Classical Heisenberg spins on the close-packed bilayer, with J₁, J₁′, J₂, J₃ and J₃′

The infinite close-packed bilayer consists of the integer points (x, y, z) with z = 0 or 1 and x − y ≡ z mod 3, with metric R² = x² + xy + y² + 2z². Each site has a classical unit vector S in three dimensions, and H = Σ J Sᵢ·Sⱼ, counting each pair once, with couplings labelled by symmetry class.

class | R² | example | pairs per site
1 | 3 | (0,0,0) to (1,1,0), Δz = 0 | 3
1′ | 3 | (0,0,0) to (1,0,1), Δz = ±1 | 3/2
2 | 6 | (0,0,0) to (0,2,1) | 3/2
3 | 9 | (0,0,0) to (3,0,0), Δz = 0 | 3
3′ | 9 | (0,0,0) to (2,1,1), Δz = ±1 | 3

Bound the ground-state energy per site, E₀, for (J₁, J₁′, J₂, J₃, J₃′) = (8, 3, 6, −7, −4), (5, −5, 5, −3, 1), (5, 3, 2, 2, −1) and (−12, 5, 7, 5, −6).

Decimal bounds are rounded outwards (lower ones down, upper ones up). The field that saturates the spins is rounded up, and gaps come from the printed bounds.

The Luttinger–Tisza method relaxes |S| = 1 on every site to ⟨|S|²⟩ = 1 on average. The energy is then a quadratic form in Fourier modes, so E₀ ≥ min λ(k), where λ is the lowest eigenvalue of Λ = ½ Σ J e^(ik·r), summed over the separations r from one sublattice to another. Here k·r = ux + vy, and the sublattices are those of (0,0,0) and (1,0,1). The nonzero upper entries are
Λ₁₁ = Λ₂₂ = J₁(cos(2u−v) + cos(u+v) + cos(u−2v)) + J₃(cos 3u + cos(3u−3v) + cos 3v)
Λ₁₂ = (1/2)J₁′(e^(iu) + e^(−iv) + e^(i(−u+v))) + (1/2)J₂(e^(i(2u−2v)) + e^(2iv) + e^(−2iu)) + (1/2)J₃′(e^(i(3u−v)) + e^(i(2u+v)) + e^(i(u−3v)) + e^(i(−u−2v)) + e^(i(−2u+3v)) + e^(i(−3u+2v)))

Symmetric points of the zone, with some exact eigenvalues, are:
k₁ = (0°, 0°): (6J₁ − 3J₁′ − 3J₂ + 6J₃ − 6J₃′)/2, (6J₁ + 3J₁′ + 3J₂ + 6J₃ + 6J₃′)/2
k₂ = (120°, 0°): (6J₃ − 3J₁)/2 (×2)
k₃ = (120°, 60°): (3J₂ − 2J₁ − J₁′ − 2J₃ − 2J₃′)/2, (J₁′ + 2J₃′ − 2J₁ − 3J₂ − 2J₃)/2

For (8, 3, 6, −7, −4), in terms of each class's mean C = ⟨Sᵢ·Sⱼ⟩, the energy per site is E = 24C₁ + (9/2)C₁′ + 9C₂ − 21C₃ − 12C₃′ ≥ −141/2. A squared sum of the spins a, b, c, … of a cluster is never negative, and averaging it over the cluster's symmetry images constrains these means. Brackets give the classes of its pairs. Elaborate squares can do better than simple ones, but are listed only where they match the best bound from λ.
On the tetrahedron a (0,0,0), b (3,0,0), c (0,3,0), d (1,0,1) [ad in class 1′; bd in 2; ab, ac, bc in 3; cd in 3′], L₁ = ⟨|2b + d − a − c|²⟩ = 7 − 2C₁′ + 4C₂ − 6C₃ − 2C₃′ ≥ 0.
On the regular octahedron a (0,0,0), b (1,1,0), c (−1,2,0), d (1,0,1), e (−1,1,1), f (0,2,1) [ab, ac, bc, de, df, ef in 1; ad, ae, bd, bf, ce, cf in 1′; af, be, cd in 2], ⟨|a + b + c + d + e + f|²⟩ = 6 + 12C₁ + 12C₁′ + 6C₂, so L₂ = 1 + 2C₁ + 2C₁′ + C₂ ≥ 0.
On the tetrahedron a (0,0,0), b (0,3,0), c (−1,1,1), d (2,1,1) [ac in 1′; bd in 2; ab, cd in 3; ad, bc in 3′], ⟨|a − b + c − d|²⟩ = 4 + 2C₁′ + 2C₂ − 4C₃ − 4C₃′, so L₃ = 2 + C₁′ + C₂ − 2C₃ − 2C₃′ ≥ 0.
On (0,0,0), (1,1,0), (−1,2,0) [all pairs in class 1], ⟨|a + b + c|²⟩ = 3 + 6C₁, so L₄ = 1 + 2C₁ ≥ 0. So E + 203/6 = (5/6)L₁ + (1/2)L₂ + (31/6)L₃ + (23/2)L₄ + (17/3)(1 − C₃) ≥ 0.
In floating point, λ = 3/2, −33, −25/2 at the symmetric points. The least found is −33.0852, at k = (120°, 2.3°). A grid of N steps along each reciprocal period misses at most B(2π/N)²/8, where B sums bounds on Λ's second derivatives in those phases. With B = 514/3, the grids N = 8, 64, 8192 (refined only where needed, in interval arithmetic) have the least λ = −30.5919, −33.0486, −33.0852, and so prove E₀ ≥ −43.9, −33.26, −33.0853, in 0.2 s.
Coplanar spins at azimuth k·r + φ on the site at r (one φ for each sublattice), with k = (120°, 2.3°), φ = (0°, 60°), all at polar angle 90° (as whenever none is given), have C = (−0.49921, 0.02290, −0.04738, 0.99517, −0.00982) and E ≤ −33.0851. So −33.0853 ≤ E₀ ≤ −33.0851. Relative to the size of the upper bound, the gaps were 113% (bonds), 2.3% (squares) and 0.00060% (Luttinger–Tisza, all from the grid and rounding). The lower bound used only ⟨|S|²⟩ = 1, so it holds for every mode. The uniform mode has eigenvalue 9/2, so at magnetization M, E ≥ −33.0853 + 37.5853M², and a field h ≥ 75.18, which adds −hM, saturates the spins.

For (5, −5, 5, −3, 1), E = 15C₁ − (15/2)C₁′ + (15/2)C₂ − 9C₃ + 3C₃′ ≥ −42.
On the sites of L₃, ⟨|b + c − a − d|²⟩ = 4 − 2C₁′ − 2C₂ − 4C₃ + 4C₃′, so L₅ = 2 − C₁′ − C₂ − 2C₃ + 2C₃′ ≥ 0.
On a (2,−1,0), b (0,0,0), c (3,0,0), d (1,1,0), e (1,0,1) [ab, ac, ad, bd, cd in 1; ae, be, de in 1′; ce in 2; bc in 3], ⟨|a + 2b − c + d − e|²⟩ = 8 + 6C₁ − 8C₁′ + 2C₂ − 4C₃, so L₆ = 4 + 3C₁ − 4C₁′ + C₂ − 2C₃ ≥ 0.
On the sites of L₁, L₇ = ⟨|b + c + d − 2a|²⟩ = 7 − 4C₁′ + 2C₂ − 6C₃ + 2C₃′ ≥ 0.
On a (0,0,0), b (−1,2,0), c (0,3,0), d (1,0,1), e (2,1,1) [ab, bc, de in 1; ad in 1′; bd, ce in 2; ac in 3; ae, be, cd in 3′], ⟨|b + 2c + d + e − a|²⟩ = 8 + 4C₁ − 2C₁′ + 6C₂ − 4C₃ + 4C₃′, so L₈ = 4 + 2C₁ − C₁′ + 3C₂ − 2C₃ + 2C₃′ ≥ 0. So E + 771/41 = (108/41)L₂ + (45/82)L₅ + (111/41)L₆ + (6/41)L₇ + (33/41)L₈ ≥ 0.
Here λ = 3, −33/2, −11 at the symmetric points. The least found is −17.9264, at k = (108°, −12°). With B = 82, the grids N = 8, 64, 8192 have the least λ = −17.8492, −17.9206, −17.9264, and so prove E₀ ≥ −24.2, −18.020, −17.9265.
Coplanar spins with k = (108°, −12°), φ = (0°, −60°) have C = (−0.48093, 0.11275, −0.26365, 0.87268, −0.01179) and E ≤ −17.9264. So −17.9265 ≤ E₀ ≤ −17.9264. The gaps were 134% (bonds), 4.9% (squares) and 0.00056% (Luttinger–Tisza, all from the grid and rounding).

For (5, 3, 2, 2, −1), E = 15C₁ + (9/2)C₁′ + 3C₂ + 6C₃ − 3C₃′ ≥ −63/2.
On the centred triangle a (0,0,0), b (3,0,0), c (1,1,0), d (0,3,0) [ac, bc, cd in 1; ab, ad, bd in 3], ⟨|a + b + c + d|²⟩ = 4 + 6C₁ + 6C₃, so L₉ = 2 + 3C₁ + 3C₃ ≥ 0.
On a (0,0,0), b (0,3,0), c (1,0,1), d (−1,1,1), e (0,2,1) [cd, ce, de in 1; ac, ad, be in 1′; ae in 2; ab in 3; bc, bd in 3′], ⟨|2c + 2d + e − a − 2b|²⟩ = 14 + 16C₁ − 12C₁′ − 2C₂ + 4C₃ − 16C₃′, so L₁₀ = 7 + 8C₁ − 6C₁′ − C₂ + 2C₃ − 8C₃′ ≥ 0. So E + 19/2 = (27/8)L₂ + (7/4)L₉ + (3/8)L₁₀ ≥ 0.
Here λ = 33/2, −3/2, −19/2 at the symmetric points. The least found is −19/2, at k₃.
Collinear spins with k = (−60°, 60°), φ = (0°, 60°) have C = (−1/3, 1/3, −1, −1/3, 1/3) and E = −19/2. So E₀ = −19/2. The gaps were 232% (bonds) and 0 (squares).

For (−12, 5, 7, 5, −6), E = −36C₁ + (15/2)C₁′ + (21/2)C₂ + 15C₃ − 18C₃′ ≥ −87.
On the tetrahedron a (0,0,0), b (3,0,0), c (1,1,0), d (0,2,1) [ac, bc in 1; cd in 1′; ad in 2; ab in 3; bd in 3′], L₁₁ = ⟨|2c + d − a − b|²⟩ = 7 − 8C₁ + 4C₁′ − 2C₂ + 2C₃ − 2C₃′ ≥ 0.
On the rectangle a (2,−1,0), b (0,0,0), c (2,1,1), d (0,2,1) [ab, cd in 1; ac, bd in 2; ad, bc in 3′], ⟨|a − b + c − d|²⟩ = 4 − 4C₁ + 4C₂ − 4C₃′, so L₁₂ = 1 − C₁ + C₂ − C₃′ ≥ 0.
On the sites of L₉, ⟨|a + b − c + d|²⟩ = 4 − 6C₁ + 6C₃, so L₁₃ = 2 − 3C₁ + 3C₃ ≥ 0.
On (0,0,0), (1,1,0), (0,−1,1) [ab in 1; ac in 1′; bc in 3′], L₁₄ = ⟨|a − b + c|²⟩ = 3 − 2C₁ + 2C₁′ − 2C₃′ ≥ 0. So E + 33 = (3/4)L₁₁ + 12L₁₂ + (9/2)L₁₃ + (9/4)L₁₄ ≥ 0.
Here λ = −21, 33, −7 at the symmetric points. The least found is −30.5172, at k = (26.4°, −26.4°). With B = 186, the grids N = 8, 64, 8192 have the least λ = −30, −30.5157, −30.51717, and so prove E₀ ≥ −44.4, −30.74, −30.5172.
Coplanar spins with k = (26.4°, −26.4°), φ = (0°, −147.9°) have C = (0.458254, −0.660147, −0.377086, −0.185005, 0.129687) and E ≤ −30.5170. So −30.5172 ≤ E₀ ≤ −30.5170. The gaps were 185% (bonds), 8.1% (squares) and 0.00066% (Luttinger–Tisza, at the level of rounding).